Two coupled potential curves

(a) A particle on the line with two internal states has H = −d²/dx² + [[V₁, C], [C, V₂]] (ħ²/2m = 1), with V₁ = 4x² + 4x, V₂ = x² − x and C = x. Enclose its lowest energy E₀.
(b) As in (a), with V₂ = x² − 4x.
(c) As in (a), with V₂ = x² − 6x.

Bounds are rounded outwards (lower ones down, upper ones up). Gaps and percentages come from the rounded numbers as printed.

(a) Each channel obeys −d²/dx² ≥ W′ − W² with a W of its own. So with Uᵢ = Vᵢ + Wᵢ′ − Wᵢ², H ≥ E if U₁ > E and (U₁ − E)(U₂ − E) ≥ C² everywhere.

Take W₁ = W₂ = x/2 + 1/4, and E = −1. Then
  U₁ − E = 15x²/4 + 15x/4 + 23/16 = (15/4)(x + 1/2)² + 1/2
  U₂ − E = 3x²/4 − 5x/4 + 23/16
  (U₁ − E)(U₂ − E) − C² = 45x⁴/16 − 15x³/8 + 25x²/32 + 115x/32 + 529/256 = (x + 1/2)²[(45/16)(x − 5/6)² + 45/16] + 7/8
so E₀ ≥ −1.

Take W₁ = 5x/3 + 1 and W₂ = 2x/3 − 1/3, and E = 0. Then
  U₁ − E = 11x²/9 + 2x/3 + 2/3 = (1/6)(x + 2)² + 19x²/18
  U₂ − E = 5x²/9 − 5x/9 + 5/9
  (U₁ − E)(U₂ − E) − C² = 55x⁴/81 − 25x³/81 − 26x²/81 + 10/27 = (55/81)(x² − 5x/22 − 3/10)² + (61/1188)(x − 55/61)² + 2203/8235
so E₀ ≥ 0.

Upper bound. Put exp(−a(x − bᵢ)²/2) in channel i, with overlap exp(−a(b₁ − b₂)²/4). For a = 1, b₁ = 1/2 and b₂ = 1/2, the channels' energies are 1/2 + 2 + 3 = 11/2 and 1/2 + 1/2 − 1/4 = 3/4, and their coupling is 1/2. So E₀ ≤ 25/8 − √((19/8)² + 1/4) = 25/8 − √377/8 < 0.70.

So 0.00 ≤ E₀ ≤ 0.70, a gap of 40% of the height above the lower adiabatic curve's minimum (1.75). Numerically (uncertified) E₀ ≈ 0.611. On the same scale the lower bounds −1.00 and 0.00 miss it by 92% and 35%, and the upper by 5.1%.

(b) Take W₁ = W₂ = 2x/3 − 4/3, and E = −11/3. Then
  U₁ − E = 32x²/9 + 52x/9 + 23/9 = (32/9)(x + 13/16)² + 5/24
  U₂ − E = 5x²/9 − 20x/9 + 23/9
  (U₁ − E)(U₂ − E) − C² = 160x⁴/81 − 380x³/81 − 10x²/3 + 736x/81 + 529/81 = (160/81)(x² − 19x/16 − 17/10)² + (43/72)(x + 40/43)² + 197/645
so E₀ ≥ −11/3 > −3.6667.

For a = 1, b₁ = 2 and b₂ = 2, the channels' energies are 1/2 + 2 + 24 = 53/2 and 1/2 + 1/2 − 4 = −3, and their coupling is 2. So E₀ ≤ 47/4 − √((59/4)² + 4) = 47/4 − √3545/4 < −3.1349.

So −3.6667 ≤ E₀ ≤ −3.1349, a gap of 53% of the height above the lower adiabatic curve's minimum (1.00). Numerically (uncertified) E₀ ≈ −3.13774. On the same scale the lower bound misses it by 53%, and the upper by 0.28%.

(c) Take W₁ = W₂ = 2x/3 − 2, and E = −103/12. Then
  U₁ − E = 32x²/9 + 20x/3 + 21/4 = (32/9)(x + 15/16)² + 17/8
  U₂ − E = 5x²/9 − 10x/3 + 21/4
  (U₁ − E)(U₂ − E) − C² = 160x⁴/81 − 220x³/27 − 59x²/36 + 35x/2 + 441/16 = (160/81)(x² − 33x/16 − 27/10)² + (5/8)(x − 18/5)² + 81/16
so E₀ ≥ −103/12 > −8.5834.

For a = 1, b₁ = 3 and b₂ = 3, the channels' energies are 1/2 + 2 + 48 = 101/2 and 1/2 + 1/2 − 9 = −8, and their coupling is 3. So E₀ ≤ 85/4 − √((117/4)² + 9) = 85/4 − 3√1537/4 < −8.1534.

So −8.5834 ≤ E₀ ≤ −8.1534, a gap of 43% of the height above the lower adiabatic curve's minimum (1.00). Numerically (uncertified) E₀ ≈ −8.15533. On the same scale the lower bound misses it by 43%, and the upper by 0.19%.